The binding threshold of a well with an algebraic tail in four dimensions

(a) A particle in four dimensions has H = −∇² + V with V = gP and P = 1/(1 + r²)³ − 2/(1 + r²)⁴ (ħ²/2m = 1). Enclose the coupling g* > 0 above which it has a negative level.
(b) As in (a), with P = 1/(1 + r²)³ − 4/(1 + r²)⁴.
(c) As in (a), with P = 1/(1 + r²)³ − 5/(1 + r²)⁴.

Bounds are rounded outwards (lower ones down, upper ones up). Gaps and percentages come from the rounded numbers as printed.

(a) A lowest bound state would be nodeless, and so lie among radial states. Here ∇²ψ = ψ″ + 3ψ′/r, with weight r³. Put y = 1/(1 + r²) ∈ (0, 1], so that y′ = −2ry², r² = 1/y − 1 and P = y³ − 2y⁴. For real W(r), integrating ‖ψ′ + Wψ‖² by parts gives H = A†A + U, with A = d/dr + W and U = V + div W − W², where div W = W′ + 3W/r. As A†A ≥ 0, H ≥ inf U, and a number lies under U if the difference can be written with no negative term. If U ≥ 0 at some g, nothing binds there or at any smaller g.

At g = 32, W = 8ry² has
  div W = 32y³ and W² = 64y³ − 64y⁴
  U = 0 ≥ 0
so g* ≥ 32.

Take ψ = (1 + 3y)φ with φ = y². Averaging over the normalized φ², ⟨yⁿ⁺¹⟩/⟨yⁿ⟩ = (n + 2)/(n + 4), so ⟨y⟩ = 1/2, ⟨y²⟩ = 3/10, ⟨y³⟩ = 1/5, ⟨y⁴⟩ = 1/7, ⟨y⁵⟩ = 3/28 and ⟨y⁶⟩ = 1/12. Then
  kinetic = ⟨16y + 128y² + 180y³ − 324y⁴⟩ = 8 + 192/5 + 36 − 324/7 = 1264/35
  potential/g = ⟨y³ + 4y⁴ − 3y⁵ − 18y⁶⟩ = 1/5 + 4/7 − 9/28 − 3/2 = −21/20
so it binds once g > (1264/35)/(21/20) = 5056/147, and g* ≤ 5056/147 < 34.40.

So 32.00 ≤ g* ≤ 34.40, a gap of 7.3% of g* itself. Numerically (uncertified) g* ≈ 32.924. On the same scale the lower bound misses it by 2.8%, and the upper by 4.5%.

(b) Put y = 1/(1 + r²) ∈ (0, 1], so that y′ = −2ry², r² = 1/y − 1 and P = y³ − 4y⁴.

At g = 15/2, W = r(y + 14y²/3) has
  div W = 2y + 2y² + 56y³/3 and W² = y + 25y²/3 + 112y³/9 − 196y⁴/9
  U = y − 19y²/3 + 247y³/18 − 74y⁴/9 = y(y − 1/3)²(445/54 − 74y/9) + 41y/486 + 2y²/27 ≥ 0
so g* ≥ 15/2.

At g = 8, W = r(5y/3 + 10y²/3 + y³) has
  div W = 10y/3 + 10y²/3 + 34y³/3 + 6y⁴ and W² = 25y/9 + 25y²/3 + 10y³/3 − 70y⁴/9 − 17y⁵/3 − y⁶
  U = 5y/9 − 5y² + 16y³ − 164y⁴/9 + 17y⁵/3 + y⁶ = y(1 − y)²[(245/36)(y − 2/7)² + 31y²/36 + y³] ≥ 0
so g* ≥ 8.

Take ψ = (1 + y)φ with φ = y². Averaging over the normalized φ², ⟨yⁿ⁺¹⟩/⟨yⁿ⟩ = (n + 2)/(n + 4), so ⟨y⟩ = 1/2, ⟨y²⟩ = 3/10, ⟨y³⟩ = 1/5, ⟨y⁴⟩ = 1/7, ⟨y⁵⟩ = 3/28 and ⟨y⁶⟩ = 1/12. Then
  kinetic = ⟨16y + 32y² − 12y³ − 36y⁴⟩ = 8 + 48/5 − 12/5 − 36/7 = 352/35
  potential/g = ⟨y³ − 2y⁴ − 7y⁵ − 4y⁶⟩ = 1/5 − 2/7 − 3/4 − 1/3 = −491/420
so it binds once g > (352/35)/(491/420) = 4224/491, and g* ≤ 4224/491 < 8.61.

So 8.00 ≤ g* ≤ 8.61, a gap of 7.4% of g* itself. Numerically (uncertified) g* ≈ 8.216. On the same scale the lower bounds 7.50 and 8.00 miss it by 8.7% and 2.6%, and the upper by 4.8%.

(c) Put y = 1/(1 + r²) ∈ (0, 1], so that y′ = −2ry², r² = 1/y − 1 and P = y³ − 5y⁴.

At g = 11/2, W = r(y + 9y²/2) has
  div W = 2y + 2y² + 18y³ and W² = y + 8y² + 45y³/4 − 81y⁴/4
  U = y − 6y² + 49y³/4 − 29y⁴/4 = y(1 − y)[(25/4)(y − 2/5)² + y²] ≥ 0
so g* ≥ 11/2.

At g = 17/3, W = r(2y + 2y² + 2y³) has
  div W = 4y + 4y² + 4y³ + 12y⁴ and W² = 4y + 4y² + 4y³ − 4y⁴ − 4y⁵ − 4y⁶
  U = 17y³/3 − 37y⁴/3 + 4y⁵ + 4y⁶ = y³(y − 2/3)²(22/3 + 4y) + 2y³(y − 13/12)² + 13y³/216 ≥ 0
so g* ≥ 17/3.

Take ψ = (1 + y)φ with φ = y². Averaging over the normalized φ², ⟨yⁿ⁺¹⟩/⟨yⁿ⟩ = (n + 2)/(n + 4), so ⟨y⟩ = 1/2, ⟨y²⟩ = 3/10, ⟨y³⟩ = 1/5, ⟨y⁴⟩ = 1/7, ⟨y⁵⟩ = 3/28 and ⟨y⁶⟩ = 1/12. Then
  kinetic = ⟨16y + 32y² − 12y³ − 36y⁴⟩ = 8 + 48/5 − 12/5 − 36/7 = 352/35
  potential/g = ⟨y³ − 3y⁴ − 9y⁵ − 5y⁶⟩ = 1/5 − 3/7 − 27/28 − 5/12 = −169/105
so it binds once g > (352/35)/(169/105) = 1056/169, and g* ≤ 1056/169 < 6.25.

So 5.66 ≤ g* ≤ 6.25, a gap of 9.9% of g* itself. Numerically (uncertified) g* ≈ 5.944. On the same scale the lower bounds 5.50 and 5.66 miss it by 7.5% and 4.8%, and the upper by 5.1%.